Order of two Bloch levels at Γ in a simple cubic lattice with space group P4₃32

A particle in the infinite continuum has H = −∇² + V, with

V = −0.1 C₁ + 0.5 C₂ − 0.2 C₃
C₁ = sin(x + y) + sin(x − y) + cyclic
C₂ = cos x cos y cos z + sin x sin y sin z
C₃ = sin 2x sin y + sin 2x cos z + cyclic

Lengths are in units of a/2π and energies of (2πħ/a)²/2m, for a cube of side a. Reciprocal vectors G = (h, j, l) have integer entries, and |G|² = h² + j² + l².

At Bloch vector k = (0, 0, 0), sector A is even under (x, y, z) → (−x + 3π/2, z + π/2, y + 3π/2), and odd under (−x, y + π, −z + π). Sector B is even under (x + 3π/2, −z + 3π/2, y + π/2), and odd under (−x, y + π, −z + π). Bound their lowest levels, E_A and E_B, and Δ = E_B − E_A. “+ cyclic” adds the two images, under x → y → z → x, of all the terms before it in its sum.

Bounds are rounded outwards (lower ones down, upper ones up), and each term in a sum's upper bound is rounded up. Percentages, and bounds on Δ for this V, come from the printed numbers.

Term by term V ≥ −(0.1×6 + 0.5×2 + 0.2×6) = −2.8, and subdividing the cell proves V ≥ v = −0.796.

Sector A has symmetrized waves of kinetic energy 1, 2, 2, …, of which 14 are needed.

function | kinetic energy t | mean square
f₁ = sin y + cos z | 1 | 1
f₂ = cos x cos y + sin x sin z | 2 | 1/2
f₃ = cos y sin z | 2 | 1/4
f₄ = cos x sin y sin z + sin x cos y cos z | 3 | 1/4
f₅ = sin 2x | 4 | 1/2
f₆ = sin x sin 2y + cos x sin 2z | 5 | 1/2
f₇ = cos 2y cos z − sin y cos 2z | 5 | 1/2
f₈ = sin 2x sin y cos z | 6 | 1/8
f₉ = sin x cos 2y sin z − cos x cos y cos 2z | 6 | 1/4
f₁₀ = cos x sin 2y cos z + sin x sin y sin 2z | 6 | 1/4
f₁₁ = sin 2x cos 2y − sin 2x cos 2z | 8 | 1/2
f₁₂ = sin 2y sin 2z | 8 | 1/4
f₁₃ = cos x cos 3y − sin x sin 3z | 10 | 1/2
f₁₄ = cos 3y sin z − cos y sin 3z | 10 | 1/2

C₁f₁ = f₁ + 2 f₄ + f₆ − f₇
C₂f₁ = (1/2) f₂ − (1/2) f₉ + (1/2) f₁₀
C₃f₁ = (1/2) f₂ + f₃ + f₅ + 2 f₈ + f₁₀ − (1/2) f₁₁ + f₁₂ − (1/2) f₁₃ − (1/2) f₁₄
Vf₁ = −0.1 f₁ + 0.15 f₂ − 0.2 f₃ − 0.2 f₄ − 0.2 f₅ − 0.1 f₆ + 0.1 f₇ − 0.4 f₈ − 0.25 f₉ + 0.05 f₁₀ + 0.1 f₁₁ − 0.2 f₁₂ + 0.1 f₁₃ + 0.1 f₁₄

So f₁ has energy θ = 1 − 0.1 = 0.9, and squared couplings (after normalization) w₂ = 0.15²/2 = 0.01125, w₃ = 0.2²/4 = 0.01, w₄ = 0.2²/4 = 0.01, w₅ = 0.2²/2 = 0.02, w₆ = 0.1²/2 = 0.005, w₇ = 0.1²/2 = 0.005, w₈ = 0.4²/8 = 0.02, w₉ = 0.25²/4 = 0.015625, w₁₀ = 0.05²/4 = 0.000625, w₁₁ = 0.1²/2 = 0.005, w₁₂ = 0.2²/4 = 0.01, w₁₃ = 0.1²/2 = 0.005 and w₁₄ = 0.1²/2 = 0.005. Orthogonal to f₁, H ≥ t + v ≥ 2 − 0.796 = 1.204. By the Schur complement, any E below 1.204 with Σ w/(t + v − E) ≤ θ − E is a lower bound. At E = 0.814 the sum is 0.02125/0.39 + 0.01/1.39 + 0.02/2.39 + 0.01/3.39 + 0.03625/4.39 + 0.015/6.39 + 0.01/8.39 ≤ 0.0545 + 0.0072 + 0.0084 + 0.0030 + 0.0083 + 0.0024 + 0.0012 = 0.0850, and θ − E = 0.086, so E_A ≥ 0.814. Temple's inequality, with variance Σw = 0.1225 and the second level at least 1.204, gives 0.9 − 0.1225/0.304 ≥ 0.497. V averages 0 in f₂, so f₁ + u f₂ has energy (0.9 + 0.15 u + u²)/(1 + 0.5 u²), and u = −0.14 gives E_A ≤ 0.890.

Sector B starts at t = 1, 2, 3, …, of which ten are needed.

function | t | mean square
g₁ = sin y − cos z | 1 | 1
g₂ = cos x cos y − sin x sin z | 2 | 1/2
g₃ = cos x sin y sin z − sin x cos y cos z | 3 | 1/4
g₄ = sin x sin 2y − cos x sin 2z | 5 | 1/2
g₅ = cos 2y cos z + sin y cos 2z | 5 | 1/2
g₆ = sin x cos 2y sin z + cos x cos y cos 2z | 6 | 1/4
g₇ = cos x sin 2y cos z − sin x sin y sin 2z | 6 | 1/4
g₈ = sin 2x cos 2y + sin 2x cos 2z | 8 | 1/2
g₉ = cos x cos 3y + sin x sin 3z | 10 | 1/2
g₁₀ = cos 3y sin z + cos y sin 3z | 10 | 1/2

C₁g₁ = −g₁ + 2 g₃ + g₄ − g₅
C₂g₁ = −(1/2) g₂ − (1/2) g₆ + (1/2) g₇
C₃g₁ = (1/2) g₂ − g₇ − (1/2) g₈ − (1/2) g₉ − (1/2) g₁₀
Vg₁ = 0.1 g₁ − 0.35 g₂ − 0.2 g₃ − 0.1 g₄ + 0.1 g₅ − 0.25 g₆ + 0.45 g₇ + 0.1 g₈ + 0.1 g₉ + 0.1 g₁₀

Here θ = 1 + 0.1 = 1.1, and w₂ = 0.35²/2 = 0.06125, w₃ = 0.2²/4 = 0.01, w₄ = 0.1²/2 = 0.005, w₅ = 0.1²/2 = 0.005, w₆ = 0.25²/4 = 0.015625, w₇ = 0.45²/4 = 0.050625, w₈ = 0.1²/2 = 0.005, w₉ = 0.1²/2 = 0.005 and w₁₀ = 0.1²/2 = 0.005. E must stay below 2 − 0.796 = 1.204. At E = 0.87 the sum is 0.06125/0.334 + 0.01/1.334 + 0.01/3.334 + 0.06625/4.334 + 0.005/6.334 + 0.01/8.334 ≤ 0.184 + 0.008 + 0.003 + 0.016 + 0.001 + 0.002 = 0.214, and θ − E = 0.23, so E_B ≥ 0.87. Temple's inequality, with variance Σw = 0.1625, gives 1.1 − 0.1625/0.104 ≥ −0.47. V averages 0 in g₂, so g₁ + u g₂ has energy (1.1 − 0.35 u + u²)/(1 + 0.5 u²), and u = 0.36 gives E_B ≤ 1.04.

So far −0.02 ≤ Δ ≤ 0.226, which leaves the order open. Now let P project on a sector's n functions of least kinetic energy, listed above or not. Ritz's upper bound ignores the rest. Schur's lower bound keeps the couplings to them, but lowers V to −0.796 among them. Aronszajn's lowers W = V + 0.796 ≥ 0 to WP(PWP)⁻¹PW, and also bounds the second level, which Temple's inequality needs.

sector | n | Ritz (upper) | Schur | Aronszajn | Temple | (upper − best lower)/splitting | time
A | 1 | 0.900 | 0.815 | 0.823 | 0.497 | 50% | 4 ms
A | 3 | 0.884 | 0.854 | 0.856 | 0.776 | 18% | 4 ms
A | 8 | 0.873 | 0.859 | 0.859 | 0.802 | 9.1% | 4 ms
A | 20 | 0.861380 | 0.861333 | 0.861334 | 0.860816 | 0.030% | 5 ms
A | 44 | 0.8613391 | 0.8613369 | 0.8613369 | 0.8612976 | 0.0014% | 9 ms
B | 1 | 1.10 | 0.88 | 0.91 | 0.60 | 123% | 4 ms
B | 3 | 1.032 | 1.012 | 1.012 | 0.948 | 13% | 4 ms
B | 9 | 1.0177 | 1.0156 | 1.0156 | 1.0024 | 1.4% | 5 ms
B | 20 | 1.015835 | 1.015767 | 1.015768 | 1.015067 | 0.043% | 6 ms
B | 44 | 1.0157737 | 1.0157724 | 1.0157724 | 1.0157510 | 0.00084% | 9 ms

Hence 0.1544333 ≤ Δ ≤ 0.1544368, and A is lower. Among all the levels at this k (uncertified), E_A is shared by bands 2 to 4 and E_B is shared by bands 5 to 7.

First-order perturbation theory gives Δ = 0.2. Second order gives 0.9 − 0.02125/1 − 0.01/2 − 0.02/3 − 0.01/4 − 0.03625/5 − 0.015/7 − 0.01/9 ≈ 0.85408 for A, which is provably too low, by about 4.7% of |Δ|. For B it gives 1.1 − 0.06125/1 − 0.01/2 − 0.01/4 − 0.06625/5 − 0.005/7 − 0.01/9 ≈ 1.01617, which is provably too high, by about 0.26% of |Δ|.

By Hellmann–Feynman, ⟨C⟩ is a level's slope in that term's amplitude. The means in the converged states are uncertified, and the last column is proved.

term | mean in f₁ | in state A | in g₁ | in state B | Δ without the term
C₁ | 1 | 1.09 | −1 | −0.80 | [−0.0346, −0.0345]
C₂ | 0 | −0.06 | 0 | −0.20 | [0.226, 0.227]
C₃ | 0 | 0.16 | 0 | 0.22 | [0.193, 0.194]

Removing C₁ reverses the order.